Proving the ground-state spin of a square-planar d⁵ complex as the crystal field varies

The cluster has seven orbitals and nine electrons, with model parameters in eV:
- ion A: orbitals xz, yz, xy, z² and x²−y² at ε = −8, with x²−y² raised by 1; U = 3, J = 0.5
- ligand L: orbitals z² and x²−y² at ε = 0; no interaction
Each atom has Σ εᵢnᵢ + U Σ nᵢ↑nᵢ↓, plus Kanamori's (U − 5J/2)nᵢnⱼ − 2J Sᵢ·Sⱼ + J(c†ᵢ↑c†ᵢ↓cⱼ↓cⱼ↑ + h.c.) for each pair of its orbitals. The hopping −t Σσ (c†ᵢσ cⱼσ + h.c.) has t = 1 for A(z²)–L(z²); t = 1.7 for A(x²−y²)–L(x²−y²). Ligand orbitals are named after the d orbitals whose symmetry they share.

Let H(λ) be this Hamiltonian with λ eV added to the levels of A(z²) and A(x²−y²). E(S) is the finite model's lowest energy with nine electrons and total spin S. Which spin is lowest at each point of 0 ≤ λ ≤ 2?

Lower bounds are rounded down, intervals where the spin is proved are rounded inwards, and those that contain a crossing outwards. Percentages come from the printed intervals.

Values on a grid prove nothing in between, but each E is a minimum of functions linear in λ, and so is concave. It therefore lies above the chord through any two lower bounds, between their points, and below the straight line ⟨H(λ)⟩ of any one trial state, whose slope is that state's occupation of the raised orbitals. The lower bounds below come from verified Cholesky factorizations (the numbers of multiplets are 490 for S = 1/2, 224 for S = 3/2 and 21 for S = 5/2; 0.8 s in all), and the lines from the lowest state at each point, rounded upwards.

λ | E(1/2) ≥ | line above E(1/2) | E(3/2) ≥ | line above E(3/2) | E(5/2) ≥ | line above E(5/2)
0 | −23.1952 | −23.1951 + 0.8956λ | −24.3367 | −24.3366 + 1.5388λ | −24.9152 | −24.9151 + 2.1931λ
0.8 | −22.5975 | −23.0995 + 0.6277λ | −23.1550 | −24.2907 + 1.4199λ | −23.1814 | −24.8971 + 2.1447λ
0.836 | −22.5751 | −23.0923 + 0.6189λ | −23.1039 | −24.2868 + 1.4151λ | −23.1043 | −24.8956 + 2.1429λ
1.45 | −22.2363 | −22.9485 + 0.4913λ | −22.2583 | −24.204 + 1.342λ | −21.7969 | −24.8663 + 2.1169λ
1.475 | −22.2240 | −22.942 + 0.4869λ | −22.2248 | −24.2001 + 1.3393λ | −21.7440 | −24.8649 + 2.116λ
2 | −21.9909 | −22.7998 + 0.4045λ | −21.5355 | −24.1115 + 1.2881λ | −20.6377 | −24.8354 + 2.0989λ

The lines above E(5/2) from λ = 0 and 0.8 meet at λ ≈ 0.3719, at a height of −24.0995. The nearest rival chord, under E(3/2), is at −23.7874 there and clears both ends too, so S = 5/2 on that whole interval. Between λ = 1.45 and 0.836, the chord under E(5/2) minus the line −24.204 + 1.342λ above E(3/2) goes from 0.4612 to −0.022212, which gives S = 3/2 from 1.45 down to 0.865. Between λ = 2 and 1.475, the chord under E(3/2) minus the line −22.7998 + 0.4045λ above E(1/2) goes from 0.4553 to −0.0216375, which gives S = 1/2 from 2 down to 1.499. The points were chosen one at a time, each near the middle of a long stretch that was still open. Using every interval's chords and the lines from its two ends, they decide this much:

point added | proved | share of the range left open
0 and 2 | S = 5/2 on (0, 0.72); S = 3/2 on (0.95, 1.33); S = 1/2 on (1.55, 2) | 23%
0.8 | S = 5/2 on (0, 0.83); S = 3/2 on (0.84, 1.41); S = 1/2 on (1.52, 2) | 6.0%
1.45 | S = 5/2 on (0, 0.8344); S = 3/2 on (0.8375, 1.4743); S = 1/2 on (1.477, 2) | 0.29%
0.836 | S = 5/2 on (0, 0.8363); S = 3/2 on (0.8368, 1.4743); S = 1/2 on (1.477, 2) | 0.16%
1.475 | S = 5/2 on (0, 0.8363); S = 3/2 on (0.8368, 1.4757); S = 1/2 on (1.4762, 2) | 0.050%

The sextet and the quartet cross somewhere in 0.8363 ≤ λ ≤ 0.8368. At λ = 0.836 their lines' slopes are 2.1429 and 1.4151, so raising λ favours the quartet. The quartet and the doublet cross somewhere in 1.4757 ≤ λ ≤ 1.4762. At λ = 1.475 their lines' slopes are 1.3393 and 0.4869, so raising λ favours the doublet.